Sums of squares for a spin-½ chain with XXZ, ZXX, X and Z terms

Each site n ∈ ℤ has a spin ½, with Pauli matrices Xₙ, Yₙ, Zₙ, and

H = Σₙ [−XₙXₙ₊₁Zₙ₊₂ − ZₙXₙ₊₁Xₙ₊₂ − 0.25 Xₙ − 1.5 Zₙ].

Bound the ground-state energy per site, e, by writing H as a constant plus squares.

Bounds are rounded outwards (lower ones down, upper ones up), but values after ≈ are rounded to the nearest. Gaps come from the printed numbers.

Term by term, e ≥ −3.75. Anticommuting terms do better, with a term shared among its translates where that helps: (−0.5X₁X₂Z₃ − 0.5X₂X₃Z₄ − 1.5Z₂)² = 2.75 and (−(1/3)Z₁X₂X₃ − (1/3)Z₂X₃X₄ − (1/3)Z₃X₄X₅)² = 1/3, which leaves −0.25X₁, so e ≥ −√2.75 − 0.25 − √(1/3) ≥ −2.486.

A square A†A has a nonnegative mean, and a Pauli string's lies in [−1, 1]. Write ≃ for equality once summed over translates.
A = 4 − 3Z₂ − 2X₁X₂Z₃ − 2X₂X₃Z₄ has A†A = 33 − 24Z₂ − 16X₁X₂Z₃ − 16X₂X₃Z₄ ≃ 33 − 24Z₁ − 32X₁X₂Z₃.
B = 4 − 3Z₃ − 2Z₁X₂X₃ − 2Z₂X₃X₄ has B†B = 33 − 24Z₃ − 16Z₁X₂X₃ − 16Z₂X₃X₄ ≃ 33 − 24Z₁ − 32Z₁X₂X₃.
The summand of H is then ≃ 0.03125 A†A + 0.03125 B†B − 2.0625 − 0.25 X₁, so e ≥ −2.0625 − 0.25 = −2.3125.

A better choice:
C = 3 − 2X₁ − 2Z₁ has C†C = 17 − 12X₁ − 12Z₁.
D = 8 − 5Z₂ − 4X₁X₂Z₃ − 4X₂X₃Z₄ has D†D = 121 − 80Z₂ − 64X₁X₂Z₃ − 64X₂X₃Z₄ ≃ 121 − 80Z₁ − 128X₁X₂Z₃.
E = 8 − 5Z₃ − 4Z₁X₂X₃ − 4Z₂X₃X₄ has E†E = 121 − 80Z₃ − 64Z₁X₂X₃ − 64Z₂X₃X₄ ≃ 121 − 80Z₁ − 128Z₁X₂X₃.
The summand of H is then ≃ (1/48) C†C + (1/128) D†D + (1/128) E†E − 431/192, so e ≥ −431/192 ≈ −2.2448.

Matrix-product states of bond dimension χ give e ≤ −2.018 (χ = 2), −2.0603 (χ = 4) and −2.0604 (χ = 8 to 32). From its unrounded means, the best has ⟨C†C⟩ = 1.73, ⟨D†D⟩ = 9.5 and ⟨E†E⟩ = 9.5. With their weights these contribute 0.036 + 0.074 + 0.074 = 0.184, which up to rounding is its excess over −431/192. The best product state found has −1.9479, which puts the correlation energy at about 0.1125. Gaps to −2.0604 below are fractions of that.

A semidefinite program finds the best squares built from all strings, of limited length, in a window of sites, with leftover terms of H bounded by their size:

most factors | most sites spanned | window | strings | e ≥ | gap | time
1 | 1 | 4 | 13 | −3.521 | 13× | 0.01 s
1 | 1 | 12 | 37 | −3.521 | 13× | 0.02 s
2 | 2 | 4 | 40 | −2.137 | 68% | 0.03 s
2 | 2 | 10 | 112 | −2.095 | 31% | 0.3 s
2 | 3 | 6 | 100 | −2.0698 | 8.4% | 0.2 s
3 | 3 | 4 | 112 | −2.137 | 68% | 0.1 s
3 | 3 | 6 | 208 | −2.0622 | 1.6% | 2 s
2 | 3 | 10 | 184 | −2.0664 | 5.3% | 2 s

So −2.0622 ≤ e ≤ −2.0604. The lower bound comes from the row (3, 3, 6), by a separate certificate that is not printed. The row (2, 3, 6) falls from −2.0698 to −2.074 when the squares may not use Xₙ anywhere, −2.073 without Yₙ, −2.073 without YₙXₙ₊₁, −2.073 without XₙYₙ₊₁, −2.072 without Zₙ, −2.072 without XₙZₙ₊₁, −2.072 without ZₙXₙ₊₁ and −2.072 without XₙXₙ₊₁. Other strings, which it uses no more than these, were not tested.

uncertified mean | best row's optimum | trial state
XₙXₙ₊₁Zₙ₊₂ | 0.403 | 0.400
ZₙXₙ₊₁Xₙ₊₂ | 0.403 | 0.400
Xₙ | 0.521 | 0.520
Zₙ | 0.750 | 0.753